Tsirelson's bound for a Bell operator with 5 + 4 observables

Hermitian operators Aᵢ on one system and Bⱼ on another all square to 1. Let E₀ be the least mean of H over all such operators and all states. Does the bound for numbers ±1 still hold?
  (a) H = A₁(B₁ + 2B₂) + A₂(2B₁ + B₃) + A₃(2B₂ + 2B₃ − 2B₄) + A₄(2B₂ − 2B₄) + A₅(2B₃ + 2B₄)
  (b) H = A₁(B₁ + B₂) + A₂(B₁ − B₃) + A₃(B₂ − B₃ − B₄) + A₄(B₂ − B₄) + A₅(B₃ − B₄)
  (c) H = A₁(2B₁ + 2B₂) + A₂(2B₁ + B₃) + A₃(B₂ − B₃ − 2B₄) + A₄(B₂ + B₄) + A₅(B₃ − 2B₄)
  (d) H = A₁(B₁ + B₂) + A₂(2B₁ − B₃) + A₃(3B₂ + B₃ + B₄) + A₄(3B₂ − B₄) + A₅(B₃ + 3B₄)

Bounds are rounded outwards (lower ones down, upper ones up). Percentages come from the rounded numbers as printed.

(a) Write H = Σ AᵢCᵢ. With numbers ±1, the best A's give −Σ|Cᵢ|, and B₁ = 1 loses nothing. The signs of the B's give Σ|Cᵢ| = 12 for ++++, 16 for +++−, 6 for ++−+, 14 for ++−−, 14 for +−++, 6 for +−+−, 12 for +−−+, 8 for +−−−. So classically H ≥ −16.

For operators, with braces for anticommutators,
  C₁² = 5 + 2{B₁, B₂}
  C₂² = 5 + 2{B₁, B₃}
  C₃² = 12 + 4{B₂, B₃} − 4{B₂, B₄} − 4{B₃, B₄}
  C₄² = 8 − 4{B₂, B₄}
  C₅² = 8 + 4{B₃, B₄}
Weights are chosen roughly in proportion to 1/√⟨Cᵢ²⟩ at a numerical minimum of ⟨H⟩. The anticommutators cancel or fit into squares: W = 5C₁² + 5C₂² + 3C₃² + 4C₄² + 6C₅² = 166 + 10{B₁, B₂} + 10{B₁, B₃} + 12{B₂, B₃} − 28{B₂, B₄} + 12{B₃, B₄} = 263 − [(4/5)(7B₂ − 3B₃ + 5B₄)² + (1/19)(19B₁ − 10B₂ − 10B₃)² + (1/4845)(51B₂ − 44B₃)² + (7/51)B₃²] ≤ 263. As ⟨AᵢCᵢ⟩² ≤ ⟨Cᵢ²⟩, Cauchy–Schwarz gives ⟨H⟩² ≤ (1/5 + 1/5 + 1/3 + 1/4 + 1/6)·263 = 6049/20, and E₀ ≥ −17.3911.

In a singlet, spin components along unit vectors a and b have the mean product −a·b, so an Aᵢ along Cᵢ gives minus its length. With Pauli matrices Z and X, take B₁ = Z, B₂ = (12/13)Z + (5/13)X, B₃ = (12/13)Z − (5/13)X, B₄ = −(3/5)Z − (4/5)X. Then
  C₁ = (37/13)Z + (10/13)X, of length √1469/13
  C₂ = (38/13)Z − (5/13)X, of length √1469/13
  C₃ = (318/65)Z + (8/5)X, of length 2√27985/65
  C₄ = (198/65)Z + (154/65)X, of length 22√130/65
  C₅ = (42/65)Z − (154/65)X, of length 14√130/65
and ⟨H⟩ ≤ −17.3586, which breaks the classical bound.

Hence −17.3911 ≤ E₀ ≤ −17.3586, a gap of 2.4% of the trial state's violation of the classical bound (17.3586 − 16 = 1.3586).

(b) The signs of the B's give Σ|Cᵢ| = 3 for ++++, 7 for +++−, 7 for ++−+, 9 for ++−−, 5 for +−++, 3 for +−+−, 7 for +−−+, 3 for +−−−. So classically H ≥ −9.

For operators,
  C₁² = 2 + {B₁, B₂}
  C₂² = 2 − {B₁, B₃}
  C₃² = 3 − {B₂, B₃} − {B₂, B₄} + {B₃, B₄}
  C₄² = 2 − {B₂, B₄}
  C₅² = 2 − {B₃, B₄}
Then W = 3C₁² + 3C₂² + 2C₃² + 3C₄² + 4C₅² = 32 + 3{B₁, B₂} − 3{B₁, B₃} − 2{B₂, B₃} − 5{B₂, B₄} − 2{B₃, B₄} = 54 − [(3/2)(2B₁ − B₂ + B₃)² + (1/6)(7B₂ + 3B₃ + 4B₄)² + (1/3)(B₂ + B₄)²] ≤ 54. So ⟨H⟩² ≤ (1/3 + 1/3 + 1/2 + 1/3 + 1/4)·54 = 189/2, and E₀ ≥ −3√42/2 ≥ −9.7212.

Take B₁ = Z, B₂ = (12/13)Z + (5/13)X, B₃ = −(12/13)Z + (5/13)X, B₄ = −(3/5)Z − (4/5)X. Then
  C₁ = (25/13)Z + (5/13)X, of length 5√26/13
  C₂ = (25/13)Z − (5/13)X, of length 5√26/13
  C₃ = (159/65)Z + (4/5)X, of length √27985/65
  C₄ = (99/65)Z + (77/65)X, of length 11√130/65
  C₅ = −(21/65)Z + (77/65)X, of length 7√130/65
and ⟨H⟩ ≤ −9.6533, which breaks the classical bound.

Hence −9.7212 ≤ E₀ ≤ −9.6533, a gap of 10% of the trial state's violation of the classical bound (9.6533 − 9 = 0.6533).

(c) The signs of the B's give Σ|Cᵢ| = 12 for ++++, 12 for +++−, 10 for ++−+, 10 for ++−−, 8 for +−++, 8 for +−+−, 6 for +−−+, 6 for +−−−. So classically H ≥ −12.

For operators,
  C₁² = 8 + 4{B₁, B₂}
  C₂² = 5 + 2{B₁, B₃}
  C₃² = 6 − {B₂, B₃} − 2{B₂, B₄} + 2{B₃, B₄}
  C₄² = 2 + {B₂, B₄}
  C₅² = 5 − 2{B₃, B₄}
Then W = C₁² + 2C₂² + 2C₃² + 4C₄² + 2C₅² = 48 + 4{B₁, B₂} + 4{B₁, B₃} − 2{B₂, B₃} = 60 − [2(−2B₁ + B₂ + B₃)²] ≤ 60. So ⟨H⟩² ≤ (1 + 1/2 + 1/2 + 1/4 + 1/2)·60 = 165, and E₀ ≥ −√165 ≥ −12.8453.

Take B₁ = Z, B₂ = Z, B₃ = Z, B₄ = −(1/2)Z − (√3/2)X. Then
  C₁ = 4Z, of length 4
  C₂ = 3Z, of length 3
  C₃ = Z + √3 X, of length 2
  C₄ = (1/2)Z − (√3/2)X, of length 1
  C₅ = 2Z + √3 X, of length √7
and ⟨H⟩ = −10 − √7 ≤ −12.6457, which breaks the classical bound.

Hence −12.8453 ≤ E₀ ≤ −12.6457, a gap of 31% of the trial state's violation of the classical bound (12.6457 − 12 = 0.6457).

(d) The signs of the B's give Σ|Cᵢ| = 14 for ++++, 12 for +++−, 12 for ++−+, 14 for ++−−, 10 for +−++, 8 for +−+−, 12 for +−−+, 14 for +−−−. So classically H ≥ −14.

For operators,
  C₁² = 2 + {B₁, B₂}
  C₂² = 5 − 2{B₁, B₃}
  C₃² = 11 + 3{B₂, B₃} + 3{B₂, B₄} + {B₃, B₄}
  C₄² = 10 − 3{B₂, B₄}
  C₅² = 10 + 3{B₃, B₄}
Then W = 5C₁² + 3C₂² + 2C₃² + 3C₄² + 2C₅² = 97 + 5{B₁, B₂} − 6{B₁, B₃} + 6{B₂, B₃} − 3{B₂, B₄} + 8{B₃, B₄} = 131 − [(1/9)(9B₁ − 5B₂ + 6B₃)² + (1/10)(3B₂ − 8B₃ + 10B₄)² + (1/135)(−4B₂ + 9B₃)² + (11/54)B₂²] ≤ 131. So ⟨H⟩² ≤ (1/5 + 1/3 + 1/2 + 1/3 + 1/2)·131 = 3668/15, and E₀ ≥ −15.6376.

Take B₁ = Z, B₂ = (3/5)Z + (4/5)X, B₃ = −(3/5)Z + (4/5)X, B₄ = −(4/5)Z + (3/5)X. Then
  C₁ = (8/5)Z + (4/5)X, of length 4√5/5
  C₂ = (13/5)Z − (4/5)X, of length √185/5
  C₃ = (2/5)Z + (19/5)X, of length √365/5
  C₄ = (13/5)Z + (9/5)X, of length √10
  C₅ = −3Z + (13/5)X, of length √394/5
and ⟨H⟩ ≤ −15.4623, which breaks the classical bound.

Hence −15.6376 ≤ E₀ ≤ −15.4623, a gap of 12% of the trial state's violation of the classical bound (15.4623 − 14 = 1.4623).